A spin glass with local fields on the Shastry–Sutherland lattice, repeating every 16 sites

The infinite Shastry–Sutherland lattice has sites (1,−2), (−2,−1), (2,1), (−1,2), repeated with periods (6,0) and (0,6), with metric R² = x² + y². Spins σ = ±1 have H = −Σ J σσ′ − Σ η σ, with bonds on the pairs at R² = 8 and those at 10. The couplings have periods (12,0) and (0,12). A cell's sites are a (1,−2), b (7,−2), c (−2,−1), d (4,−1), e (2,1), f (8,1), g (−1,2), h (5,2), i (1,4), j (7,4), k (−2,5), l (4,5), m (2,7), n (8,7), o (−1,8), p (5,8). Two letters name a bond, which may cross into the next cell. Unless listed, J = 1 and η = 0.

Sample 1: J = −1 on ac, am, kn, lp, mo, np; η = −1 on c, o; η = 1 on e, m, p; η = 2 on h, k.
Sample 2: J = −1 on ae, bd, de, fg, il, np; η = −1 on d; η = 1 on b, i, n; η = −2 on c, f, j; η = 2 on g.
Sample 3: J = −1 on bd, cf, gi, gk, hl, lp; η = −1 on m; η = 1 on c, f, l, n; η = −2 on a, k, p; η = 2 on e.
Sample 4: J = −1 on ao, bc, cf, eg, gi, ko, lm; η = 1 on d, e, i; η = −2 on a; η = 2 on m, p.

Bound each sample's ground-state energy per cell, E₀, over all configurations of the infinite lattice.

Per cell, E = −S + 2W, where S is the sum of the strengths |J| and |η|, and W is that sum over the broken (positive) terms. A loop with a negative product of J, or a path [a…b] with a negative product of J and its two end fields, must break one of these terms. If such loops and paths are weighted so that those through each term add to at most its strength, their total weight is at most W. Those tried here repeat no letter, paths have at most 6 terms, and loops must close in the infinite lattice.

Sample 1 has S = 49. Its shortest candidates have 3 terms ([ko], aco, bnp, jkn, kno, lmp), and the best weights give W ≥ 5. Breaking ac, bn, kn, lm, o in every cell (a single letter is a field) would pay for these, but gives adpm no break. Allowing up to 4, 5 terms (24, 99 candidates) gives 15/2, 8.
The certificate puts weight 1 on bnp, jkn, lmp, ikom, [eam], acged, [cbdp], [hfco]. So E₀ ≥ −49 + 2·8 = −33.
Setting σ = +1 on the whole cell breaks ac, am, kn, lp, mo, np, c, o, so W = 8 and E₀ = −33. The shortest loops and paths proved 63% of W. A ground state can break terms with spare strength only at zero density, and here these are ao, bf, dh, eh, ei, fg, fj, gi, gk, hj, hl, il, jl, no, h, k.

Sample 2 has S = 52. Its shortest candidates have 3 terms ([bc], [bf], [cg], [jn], bdp, bnp, cfg, deh, ilm), and the best weights give W ≥ 6. Breaking bp, cg, de, il, jn, b in every cell would pay for these, but gives adhe no break. Allowing up to 4, 5 terms (36, 118 candidates) gives 8, 9.
The certificate puts weight 1 on bnp, cfg, deh, ilm, [bf], [jn], [cbd], [gkj], [coki]. So E₀ ≥ −52 + 2·9 = −34.
Setting σ = +1 only on e, g, i breaks bd, cg, eh, gk, ik, im, np, b, n, so W = 9 and E₀ = −34. The shortest loops and paths proved 67% of W. Strength is spare on ac, ad, ae, am, ao, dp, eg, ei, fh, fj, gi, hj, hl, jl, kn, lp, mo, mp, no, f, g.

Sample 3 has S = 53. Its shortest candidates have 3 terms ([ac], [ae], [cf], [kn], [lm], [np], bcf, bdp, cfg, egi, hjl, lmp), and the best weights give W ≥ 8. Breaking ac, ae, bd, cf, eg, hj, lm, n in every cell would pay for these, but gives ehli no break. Allowing up to 4, 5 terms (47, 160 candidates) gives 23/2, 12.
The certificate puts weight 1 on egi, hjl, lmp, [ae], [np], [kil]; 1/2 on bcf, bdp, cfg, bdhf, fgkj, [ade], [cbp], [cam], [fjk], [acgk], [edam], [fhdp]. So E₀ ≥ −53 + 2·12 = −29.
Setting σ = −1 on the whole cell breaks bd, cf, gi, gk, hl, lp, c, e, f, l, n, so W = 12 and E₀ = −29. The shortest loops and paths proved 67% of W. Strength is spare on ao, bn, co, eh, im, jn, kn, ko, mo, no.

Sample 4 has S = 49. Its shortest candidates have 3 terms ([ad], [ae], [am], aco, amo, cfg, gik, ilm, kno, lmp), and the best weights give W ≥ 7. Breaking ao, cf, gi, kn, lm, a in every cell would pay for these, but gives acge no break. Allowing up to 4, 5, 6 terms (24, 56, 195 candidates) gives 7, 7, 8.
The certificate puts weight 1 on cfg, gik, kno, lmp, [ae], [ad]; 1/2 on amo, aco, [macbp], [mocbp]. So E₀ ≥ −49 + 2·8 = −33.
Setting σ = −1 only on a, c, g breaks ad, ae, am, co, fg, gk, ko, lm, so W = 8 and E₀ = −33. The shortest loops and paths proved 88% of W. Strength is spare on bd, bf, bn, de, dh, dp, eg, eh, ei, fh, fj, hj, hl, il, im, jk, jl, jn, np, i, m, p.

All this took 0.7 s, with the cell's loops and paths already listed.